Band minimum with Rashba spin–orbit coupling and a Zeeman term, in a rectangular lattice with plane group pg

A spin-½ particle in the infinite plane has H = p² + 1.5 p₁σy − 1.5 p₂σx + 0.6 σz + V, where p₁ and p₂ are the components of −i∇ along ∇x and across it (on the side of ∇y), and

V = 0.6 C₁ + 0.4 C₂ − 0.4 C₃
C₁ = sin x sin y
C₂ = sin x cos y
C₃ = cos x cos 2y

The coordinates are the phases bᵢ·r of the cell's reciprocal basis, so ∇² = ∂x² + 0.5∂y², with energies in units of ħ²b₁²/2m. Reciprocal vectors G = (h, j) have integer entries, and |G|² = h² + 0.5j². Bound its least energy E₁ over all Bloch vectors. Γ is the point k = 0.

Bounds are rounded outwards (lower ones down, upper ones up), and squared distances are rounded up. Percentages come from the printed numbers.

Term by term V ≥ −(0.6×1 + 0.4×1 + 0.4×1) = −1.4, and subdividing the cell proves V ≥ v = −0.767. First bound E₀, the least energy of p² + V, whose eigenfunction is positive and so fully symmetric.

function | t = p² | mean square
f₁ = 1 | 0 | 1
f₂ = sin x sin y | 1.5 | 1/4
f₃ = sin x cos y | 1.5 | 1/4
f₄ = cos 2y | 2 | 1/2
f₅ = sin 2y | 2 | 1/2
f₆ = cos x cos 2y | 3 | 1/4
f₇ = cos 2x | 4 | 1/2
f₈ = sin 2x sin y | 4.5 | 1/4
f₉ = cos 2x cos 2y | 6 | 1/4
f₁₀ = cos 2x sin 2y | 6 | 1/4
f₁₁ = sin 2x sin 3y | 8.5 | 1/4

C₁f₁ = f₂
C₂f₁ = f₃
C₃f₁ = f₆
Vf₁ = 0.6 f₂ + 0.4 f₃ − 0.4 f₆
C₁f₂ = (1/4) f₁ − (1/4) f₄ − (1/4) f₇ + (1/4) f₉
C₂f₂ = (1/4) f₅ − (1/4) f₁₀
C₃f₂ = −(1/4) f₈ + (1/4) f₁₁
Vf₂ = 0.15 f₁ − 0.15 f₄ + 0.1 f₅ − 0.15 f₇ + 0.1 f₈ + 0.15 f₉ − 0.1 f₁₀ − 0.1 f₁₁

Orthogonal to f₁ and f₂, p² + V ≥ t + v ≥ 1 − 0.767 = 0.233. So E = −0.122 is a lower bound if the Schur complement of p² + V − E on f₁ and f₂ is nonnegative. Each other function lowers that by at most the product of its couplings over t + v − E, which leaves [[a, b], [b, c]], with
a = 0.122 − 0.04/0.855 − 0.04/2.355 ≥ 0.0582
c = 0.4055 − 0.01625/1.355 − 0.01125/3.355 − 0.0025/3.855 − 0.008125/5.355 − 0.0025/7.855 ≥ 0.3876
b = 0.15
As a > 0 and ac ≥ b², E₀ ≥ −0.122. From above, f₁ + u f₂ has energy (0.3 u + 0.375 u²)/(1 + 0.25 u²), and u = −0.39 gives E₀ ≤ −0.057. More functions give −0.0973 ≤ E₀ ≤ −0.0972.

Without V the least energy is min [p² − √(2.25 p² + 0.36)] = −0.7225, so E₁ ≥ −1.490. Multiplying the minimizing spinor plane wave by that eigenfunction gives E₁ ≤ E₀ − 0.7225 ≤ −0.819. Completing squares, H = (p₁ + 0.75σy)² + (p₂ − 0.75σx)² − 1.125 + 0.6σz + V. A gauge field, even a matrix one, can't bring the kinetic energy below that of the spinor's modulus, so this diamagnetic inequality gives E₁ ≥ E₀ − 1.125 − 0.6 ≥ −1.823. Or give a share s of p² to the spin terms and the rest to V, and add the two parts' least energies. These rows include the best of s = 0.1, 0.2, …, 0.9:

s | spin part ≥ | lattice part ≥ | E₁ ≥
0.6 | −1.034 | −0.217 | −1.251
0.8 | −0.832 | −0.338 | −1.170

V's symmetries, with the spin turned to match and time reversed for each reflection, leave 1/2 of the zone, a quadrilateral with corners X = (1/2, 0), X′ = (−1/2, 0), S = (1/2, 1/2) and S′ = (−1/2, 1/2). Keep 130 spinor waves, and use H ≥ p² − 1.5 |p| − 1.367 on the rest, with |p| ≥ |G| − max |k|, in a Schur complement at energy 0.4, to get a lower matrix. Cut the domain into cells, and let μ be the lower matrix's least eigenvalue at k, which is at most the lowest band there. For any point c, μ − |k − c|² is concave in k, so its least value at the corners bounds the whole cell. With rounded entries, eight triangles give E₁ ≥ −1.054:

corners | μ there | c | squared distance to c | least difference
(−1/4, 1/8), X′, S′ | −0.993, −0.973, −0.972 | (−0.38, 0.25) | 0.025, 0.046, 0.046 | −1.019
(0, 0), X′, (0, 1/4) | −0.998, −0.973, −0.985 | (−0.22, 0.07) | 0.051, 0.081, 0.065 | −1.054
(0, 1/4), (−1/4, 1/8), S′ | −0.985, −0.993, −0.972 | (−0.24, 0.37) | 0.065, 0.031, 0.077 | −1.050
(0, 1/4), (0, 1/2), S′ | −0.985, −0.951, −0.972 | (−0.24, 0.37) | 0.065, 0.067, 0.077 | −1.050
(0, 1/4), S, (0, 1/2) | −0.985, −0.972, −0.951 | (0.24, 0.37) | 0.065, 0.077, 0.067 | −1.050
(1/4, 1/8), S, (0, 1/4) | −0.993, −0.972, −0.985 | (0.24, 0.37) | 0.031, 0.077, 0.065 | −1.050
X, (0, 0), (0, 1/4) | −0.973, −0.998, −0.985 | (0.22, 0.07) | 0.081, 0.051, 0.065 | −1.054
X, S, (1/4, 1/8) | −0.973, −0.972, −0.993 | (0.38, 0.25) | 0.046, 0.046, 0.025 | −1.019

Ritz's value at Γ gives E₁ ≤ −0.99766. The slack is the distance to the best upper bound, as a share of E₀ − E₁ ≈ 0.900. Now bisect the worst cell repeatedly, each half keeping its parent's bound if that is better. Here the corner values and distances aren't rounded.

method | E₁ ≥ | slack | time
diamagnetic | −1.823 | 92% | –
sharing, s = 0.8 | −1.170 | 19% | –
two triangles | −1.254 | 28% | 32 ms
eight triangles | −1.051 | 5.9% | 0.2 s
30 triangles | −1.0065 | 0.98% | 0.7 s
120 triangles | −0.99789 | 0.026% | 3.1 s

So −0.99789 ≤ E₁ ≤ −0.99766. The spin terms gain between 1.24 and 1.25 times what they do without V. At other couplings:

spin–orbit terms times | E₀ − E₁ | without V | a near-best k
0.5 | [0.621, 0.622] | 0.600 | (0, 0)
1 | [0.900, 0.901] | 0.723 | (0, 0)
1.5 | [1.554, 1.555] | 1.337 | (0, 0.41)